Weighted clusters for the spin-1/2 XXZ model on a bond-depleted face-centred cubic lattice, J = (1, 1), Δ = 1.5

Spins 1/2 sit on an infinite face-centred cubic lattice with 1/4 of its bonds removed. Its 3D cell has four sites (A1 to A4), and A2(−1,0,0) is A2 shifted by (−1,0,0) cells. Each cell's 18 bonds form two symmetry classes:
class 1, J₁ = 1: A1–A2, A1–A3, A1–A4, A2–A3, A2–A4, A3–A4 (making tetrahedra)
class 2, J₂ = 1: A1–A2(−1,0,0), A1–A2(0,0,1), A1–A3(0,1,0), A1–A3(0,0,1), A1–A4(−1,0,0), A1–A4(0,1,0), A2–A3(1,0,0), A2–A3(0,1,0), A2–A4(0,1,0), A2–A4(0,0,−1), A3–A4(−1,0,0), A3–A4(0,0,−1) (making a connected net)
H = Σ J (SˣᵢSˣⱼ + SʸᵢSʸⱼ + Δ SᶻᵢSᶻⱼ) counts each bond once, with Δ = 1.5 and ħ = 1. Bound the ground-state energy per site, e.

Bounds are rounded outwards (lower ones down, upper ones up), and a tiny safety margin can shift even round values. Gaps and percentages come from the printed numbers.

Let t₁, t₂ be the means of ⟨SˣSˣ + SʸSʸ⟩ over each class and z₁, z₂ those of ⟨SᶻSᶻ⟩ over each class. Then e = 1.5 t₁ + 3t₂ + 2.25 z₁ + 4.5 z₂. One bond splits by its total Sᶻ, with levels −0.875, 0.125, 0.375. Term by term, e ≥ −(9/2) × 0.875 = −3.9375.

Any state bounds e from above. These repeat a unit along the given cell vectors, perhaps with commuting or disjoint gates on top, so that interval arithmetic can evaluate them on the infinite lattice.
optimized unit | repeated by | e ≤
four unentangled spins | (1,0,0) (0,1,0) (0,0,1) | −0.5625 + 10⁻⁶
four spins with 18 commuting gates exp(−iθSᶻSᶻ), one a bond, in local axes | (1,0,0) (0,1,0) (0,0,1) | −0.7151
one 16-site cluster | (1,1,0) (1,0,−2) (1,−1,0) | −0.6617
one 16-site cluster joined by four 4-site gates | (1,0,0) (0,2,0) (0,1,−2) | −0.7142

For Anderson's cluster bound, spread one cell's total couplings, 6 for t₁, 12 for t₂, 9 for z₁ and 18 for z₂, over the matching terms in a cluster, to make an operator W. Averaged over its symmetry copies, ⟨W⟩ = 4e in the ground state, so e ≥ λ/4 for its lowest eigenvalue λ. The weights can be tuned, and other terms added with weights that cancel over equivalent places, since neither changes that average. These are six of 50 clusters tried with tuned weights, each the best trade-off of bound and simplicity in its size range, except V, picked as a weaker contrast:
I, a tetrahedron: A1, A3, A2(−1,0,0), A4(−1,0,0)
II, A1 with six of its nine neighbours: A1, A3, A4, A2(−1,0,0), A2(0,0,1), A3(0,0,1), A4(−1,0,0)
III, A1 with eight of its nine neighbours: A1, A3, A4, A2(−1,0,0), A2(0,0,1), A3(0,0,1), A4(−1,0,0), A3(0,1,0), A4(0,1,0)
IV, A1 with its nine neighbours: A1, A2, A3, A4, A2(−1,0,0), A2(0,0,1), A3(0,1,0), A3(0,0,1), A4(−1,0,0), A4(0,1,0)
V, a class-1 bond with ten of its twelve neighbours: A1, A2, A3, A4, A1(1,0,0), A1(0,0,−1), A2(−1,0,0), A2(0,0,1), A3(1,0,0), A3(0,0,1), A4(−1,0,0), A4(0,0,−1)
VI, a class-1 bond with its twelve neighbours: A1, A2, A3, A4, A3(0,1,0), A4(0,1,0), A1(1,0,0), A1(0,0,−1), A2(−1,0,0), A2(0,0,1), A3(1,0,0), A3(0,0,1), A4(−1,0,0), A4(0,0,−1)

The table has certified lower bounds on e, with the number of free weights in brackets. The gap is from a row's best bound to the best trial state's energy, relative to that energy's magnitude, 0.7151.
cluster | sites | bonds by class | equal weights | tuned weights | added pair terms | added four-site terms | gap | seconds
I | 4 | 2+4 | −1.3126 | none free | none free | none free | 84% | <0.1
II | 7 | 5+8 | −1.1792 | −0.9882 (10) | none free | −0.9859 (31) | 38% | 0.2
III | 9 | 6+10 | −1.1545 | −0.9416 (14) | −0.9330 (26) | not run | 30% | 0.3
IV | 10 | 9+12 | −1.1539 | −0.8862 (6) | none free | −0.8835 (35) | 24% | 1
V | 12 | 10+16 | −1.0658 | −0.9820 (6) | −0.9820 (8) | not run | 37% | 0.8
VI | 14 | 11+20 | −1.0015 | −0.8686 (16) | −0.8632 (42) | not run | 21% | 8
On VI, tuned weights close 46% of the gap from −1.0015 and added pair terms 1.9%. The 10 sites of IV beat the 12 of V by 0.0985.

Number the sites of IV from 1 to 10. Each row's terms share its weight evenly.
for | terms | equal weight | mean in a ground state of that W | tuned weight
t₁ | 1–2, 1–3, 1–4 | 2 | 0.059 | 4.32
t₁ | 2–3, 2–4, 3–4 | 2 | −0.039 | 0.23
t₁ | 5–9, 6–8, 7–10 | 2 | 0.175 | 1.45
t₂ | 1–5, 1–6, 1–7, 1–8, 1–9, 1–10 | 6 | −0.140 | 9.58
t₂ | 2–7, 2–10, 3–5, 3–9, 4–6, 4–8 | 6 | −0.327 | 2.42
z₁ | 1–2, 1–3, 1–4 | 3 | 0.055 | 5.71
z₁ | 2–3, 2–4, 3–4 | 3 | −0.015 | 0.18
z₁ | 5–9, 6–8, 7–10 | 3 | 0.075 | 3.11
z₂ | 1–5, 1–6, 1–7, 1–8, 1–9, 1–10 | 9 | −0.123 | 13.37
z₂ | 2–7, 2–10, 3–5, 3–9, 4–6, 4–8 | 9 | −0.160 | 4.63
Equal weights let t₂ be −0.327 on 2–7 but −0.140 on the equivalent 1–5. Tuning gives these two terms the weights 0.40 and 1.6, and both means become −0.124 in a mixture of the tuned W's lowest states. For total Sᶻ = 0, 1, 2, 3, 4, W's lowest levels are −3.5348, −3.5452, −3.5451, −3.4994, −3.4111, and no other sector goes below the least of them. With these rounded weights, interval Cholesky factorization proves W ≥ −3.5453, so e ≥ −0.8864. The table's −0.8862 comes from a separate certificate, with the weights tuned to seven decimals.

The best lower bound is the table's entry for VI with added pair terms, whose certificate isn't printed. So −0.8632 ≤ e ≤ −0.7151, which is 0.1526 to 0.3007 below the unentangled state's −0.5625. Diagonalizing 16 sites with periods (1,1,1) (1,1,−1) (1,−1,1) gives an uncertified −0.7967.
uncertified mean | optimum of cluster VI | best trial state | difference × coefficient in e
t₁ | −0.0256 | −0.0385 | −0.0194
t₂ | −0.1376 | −0.0606 | 0.2310
z₁ | −0.0017 | −0.0682 | −0.1496
z₂ | −0.0907 | −0.0716 | 0.0860
The last column adds up to 0.1480, which differs from cluster VI's gap of 0.1481 owing to rounding.

Retuning cluster IV, without added terms, at other values of Δ gives these bounds, beside its uncertified means:
Δ | e ≥ | t₁ | t₂ | z₁ | z₂
0 | −0.5520 | −0.05 | −0.16 | −0.01 | −0.05
0.5 | −0.6431 | −0.07 | −0.15 | −0.02 | −0.05
1 | −0.7480 | −0.07 | −0.13 | −0.03 | −0.07
2 | −1.0354 | −0.05 | −0.12 | −0.04 | −0.08
2.5 | −1.1919 | −0.04 | −0.11 | −0.04 | −0.09
3.5 | −1.5202 | −0.03 | −0.10 | −0.02 | −0.10
Used as a trial state at another Δ, the original ground state has energy e + (1.5 z₁ + 3z₂)(Δ − 1.5), which can't be below that row's bound. Since e ≤ −0.7151, Δ = 3.5 gives 1.5 z₁ + 3z₂ ≥ (−1.5202 + 0.7151)/2 ≥ −0.403 and Δ = 0 gives 1.5 z₁ + 3z₂ ≤ (−0.5520 + 0.7151)/(−1.5) ≤ −0.108.